Moment hierarchy for the spin-1/2 Heisenberg model on a modulated honeycomb lattice, J = (0.2, 1, 0.5, 0.6)

Spins 1/2 sit on an infinite honeycomb lattice with a periodic pattern of couplings. Its 2D cell has eight sites (A1 to A4, B1, B2, C1, C2), and C2(1,0) is C2 shifted by (1,0) cells. Each cell's twelve bonds form four symmetry classes:
class 1, J₁ = 0.2: A1–B1, A2–B2, A3–B1, A4–B2 (making three-site paths)
class 2, J₂ = 1: A1–A2, A3–A4 (making dimers)
class 3, J₃ = 0.5: B1–C2(1,0), B2–C1(−1,0) (making dimers)
class 4, J₄ = 0.6: A1–C1, A2–C2(0,1), A3–C1(0,−1), A4–C2 (making three-site paths)
H = Σ J Sᵢ·Sⱼ counts each bond once, with ħ = 1. Bound the ground-state energy per site, e.

Bounds and proved ranges are rounded outwards (lower ends down, upper ends up). Gaps and percentages come from the printed numbers.

Let c₁, c₂, c₃, c₄ be the means of ⟨S·S⟩ over each class. Then e = 0.1 c₁ + 0.25 c₂ + 0.125 c₃ + 0.3 c₄. Squares give a first bound. Their four-spin terms cancel by S×S = iS, and an unbonded pair is given its extreme S·S.
Let S be A1's spin, and L₁ the spin of B1, L₂ the spin of A2 and L₄ the spin of C1. For U = −1.7 S − 0.2 L₁ − 0.5 L₂ − 0.3 L₄ + iS×(0.3 L₁ + L₂ + 0.5 L₄) and V = 0.9 + S·(0.3 L₁ + L₂ + 0.5 L₄),
  0 ≤ U†·U + V² = 2.9775 + 2.03 S·L₁ + 4.9 S·L₂ + 3.07 S·L₄ + 0.1075 L₁² + 0.65 L₁·L₂ + 0.345 L₁·L₄ + L₂² + 1.05 L₂·L₄ + 0.2775 L₄².
On average S·L₁ = c₁, S·L₂ = c₂, S·L₄ = c₄, L₁² = 0.75, L₁·L₂ ≤ 0.25, L₁·L₄ ≤ 0.25, L₂² = 0.75, L₂·L₄ ≤ 0.25 and L₄² = 0.75, so 2.03 c₁ + 4.9 c₂ + 3.07 c₄ ≥ −4.5275.
Let S be C1's spin, and L₃ the spin of B2(1,0) and L₄ the sum over A1, A3(0,1). For U = −1.8 S − 0.5 L₃ − 0.3 L₄ + iS×(L₃ + 0.5 L₄) and V = 0.9 + S·(L₃ + 0.5 L₄),
  0 ≤ U†·U + V² = 3.24 + 5.2 S·L₃ + 3.23 S·L₄ + L₃² + 1.05 L₃·L₄ + 0.2775 L₄².
On average S·L₃ = c₃, S·L₄ = 2c₄, L₃² = 0.75, L₃·L₄ ≤ 0.5 and L₄² ≤ 2, so 5.2 c₃ + 6.46 c₄ ≥ −5.07.
Multiplying by 0.04926 and 0.02303 and adding gives e ≥ −0.33979 + R, with the remainder R = 0.000003 c₁ + 0.00863 c₂ + 0.00525 c₃ − 0.000002 c₄ (rounded away from zero). Since c₁ ≥ −3/4, c₂ ≥ −3/4, c₃ ≥ −3/4 and c₄ ≤ 1/4, R ≥ −0.01042. So e ≥ −0.3503.

Any state bounds e from above. These repeat a unit along the given cell vectors, perhaps with commuting or disjoint gates on top, so that interval arithmetic can evaluate them on the infinite lattice.
optimized unit | repeated by | e ≤
eight unentangled spins | (1,0) (0,1) | −0.1937
eight spins with 12 commuting gates exp(−iθSᶻSᶻ), one a bond, in local axes | (1,0) (0,1) | −0.2951
one 16-site cluster | (2,−1) (0,1) | −0.3116
one 16-site cluster joined by four 4-site gates | (1,0) (1,−2) | −0.3127

The matrix ⟨P†Q⟩ over any list of operators is positive semidefinite in every state. A ground state averaged over symmetries keeps its energy, so entries can be equated under translations and 4 point operations, and many vanish or coincide by spin symmetries and time reversal. Optimizing over the remaining entries, or moments, is a semidefinite program, whose dual certificate is verified in interval arithmetic. Lists are centred on A1, B1 and C1, with 1 included, and reach is the sum of an operator's sites' distances from the centre, in bonds. For example, with A1, B1, A2 as sites 0 to 2, the matrix's real part, summed over components, includes
P \ Q | S₀ | S₁ | S₂ | iS₀×S₁ | iS₀×S₂
S₀ | 3/4 | c₁ | c₂ | −c₁ | −c₂
S₁ | c₁ | 3/4 | ⟨S₁·S₂⟩ | c₁ | 0
S₂ | c₂ | ⟨S₁·S₂⟩ | 3/4 | 0 | c₂
iS₀×S₁ | −c₁ | c₁ | 0 | 3/8 − (1/2)c₁ | (1/2)⟨S₁·S₂⟩
iS₀×S₂ | −c₂ | 0 | c₂ | (1/2)⟨S₁·S₂⟩ | 3/8 − (1/2)c₂

rung | operators added (how many at each centre) | moments | e ≥ | relative gap to −0.3127 | uncertified c₁, c₂, c₃, c₄ | seconds
1 | Sᵢ to reach 1 (4+4+4) | 11 | −0.5813 | 86% | −0.75, −0.75, −0.75, −0.75 | <0.1
2 | Sᵢ to reach 4 (31+31+31) | 130 | −0.5813 | 86% | −0.75, −0.75, −0.75, −0.75 | <0.1
3 | Sᵢ·Sⱼ on bonds to reach 5 (21+21+21) | 235 | −0.4154 | 33% | −0.43, −0.62, −0.59, −0.49 | 0.1
4 | Sᵢ×Sⱼ on bonds to reach 5 (21+21+21) | 445 | −0.3270 | 4.6% | −0.21, −0.58, −0.52, −0.32 | 0.2
5 | rank-2 SᵢSⱼ on bonds to reach 5 (21+21+21) | 445 | −0.3270 | 4.6% | −0.21, −0.58, −0.52, −0.32 | 0.3
6 | products of spins two steps apart to reach 2 (27+27+27) | 922 | −0.3242 | 3.7% | −0.20, −0.58, −0.53, −0.31 | 0.8
7 | three-spin products to reach 3 (36+36+36) | 1392 | −0.3208 | 2.6% | −0.19, −0.60, −0.55, −0.28 | 2
8 | Sᵢ to reach 7 (85+85+85); Sᵢ×Sⱼ on bonds to reach 9 (57+57+57); three-spin products to reach 5 (48+48+48) | 4289 | −0.3192 | 2.1% | −0.17, −0.60, −0.54, −0.28 | 28
Rank 2 is the symmetric traceless part of the tensor product, and pairs two steps apart get all three products. Three-spin products live on connected triples, as Sᵢ(Sⱼ·Sₖ) and Sᵢ·(Sⱼ×Sₖ). The levels of a two-arm star require c₁ + c₂ ≥ −1, but rungs 1, 2 and 3 have −1.50, −1.50 and −1.05. Rung 4 has −0.79.

Starting from rung 7's −0.3208, each group of operators is either dropped or extended by one shell, and the extensions' gains were used to choose rung 8:
operators | e ≥ if dropped | next reach (how many) | moments | e ≥ if extended
Sᵢ | −0.3234 | 5 (46+46+46) | 1764 | −0.3202
Sᵢ·Sⱼ on bonds | −0.3209 | 7 (36+36+36) | 1611 | −0.3208
Sᵢ×Sⱼ on bonds | −0.3237 | 7 (36+36+36) | 1830 | −0.3197
rank-2 SᵢSⱼ on bonds | −0.3208 | 7 (36+36+36) | 2049 | −0.3208
products of spins two steps apart | −0.3213 | 4 (81+81+81) | 2374 | −0.3203
three-spin products | −0.3242 | 5 (48+48+48) | 1954 | −0.3205
Dropping three-spin products costs most, 0.0034 or 42% of that rung's gap. Of the extensions that were run, that of Sᵢ×Sⱼ on bonds gains most, 0.0011 or 14% of that rung's gap. Adding Sᵢ·Sⱼ on bonds gained 0.1659 at first, but only 0.0001 of that is lost by dropping them now.

Rung 8 raises the −0.3503 worked out above to −0.3192, with a separate certificate that isn't printed. So −0.3192 ≤ e ≤ −0.3127, which is 0.1190 to 0.1255 below the unentangled state's −0.1937. Quantum Monte Carlo on 800 sites at temperature 1/40 gives an uncertified −0.3146 ± 0.0001, 71% of the way from the lower bound to the upper. Minimizing and maximizing a mean under rung 7 and e ≤ −0.3127 bounds it too.
symmetry-averaged mean | rung 8, uncertified | best trial state | proved range
c₁ | −0.171 | −0.060 | −0.316 to −0.019
c₂ | −0.596 | −0.641 | −0.699 to −0.467
c₃ | −0.544 | −0.606 | not run
c₄ | −0.283 | −0.236 | −0.395 to −0.146
S·S on A1–A3 (2 steps) | 0.068 | not run | −0.169 to 0.202
S·S on A1–B2 (2 steps) | 0.129 | not run | −0.004 to 0.212
S·S on A1–A4 (3 steps) | −0.066 | not run | −0.259 to 0.158
S·S on A1–A4(1,0) (3 steps) | −0.076 | not run | not run
S·S on A1–C2 (4 steps) | 0.071 | not run | not run

At other values of J₄, rung 7 and a state with commuting gates, its repeating unit and angles chosen afresh for each row, give these bounds, beside the rung's uncertified means:
J₄ | e ≥ | e ≤ | relative gap | c₁ | c₂ | c₃ | c₄ | S·S on A1–A3
0 | −0.2840 | −0.2812 | 1.0% | −0.06 | −0.74 | −0.74 | 0.00 | 0.01
0.2 | −0.2871 | −0.2812 | 2.1% | −0.07 | −0.73 | −0.73 | −0.07 | 0.01
0.4 | −0.2982 | −0.2813 | 6.0% | −0.11 | −0.68 | −0.67 | −0.17 | 0.04
0.8 | −0.3533 | −0.3225 | 9.6% | −0.22 | −0.53 | −0.44 | −0.36 | 0.11
1 | −0.3919 | −0.3571 | 9.7% | −0.23 | −0.48 | −0.36 | −0.41 | 0.12
1.4 | −0.4787 | −0.4373 | 9.5% | −0.23 | −0.42 | −0.27 | −0.45 | 0.11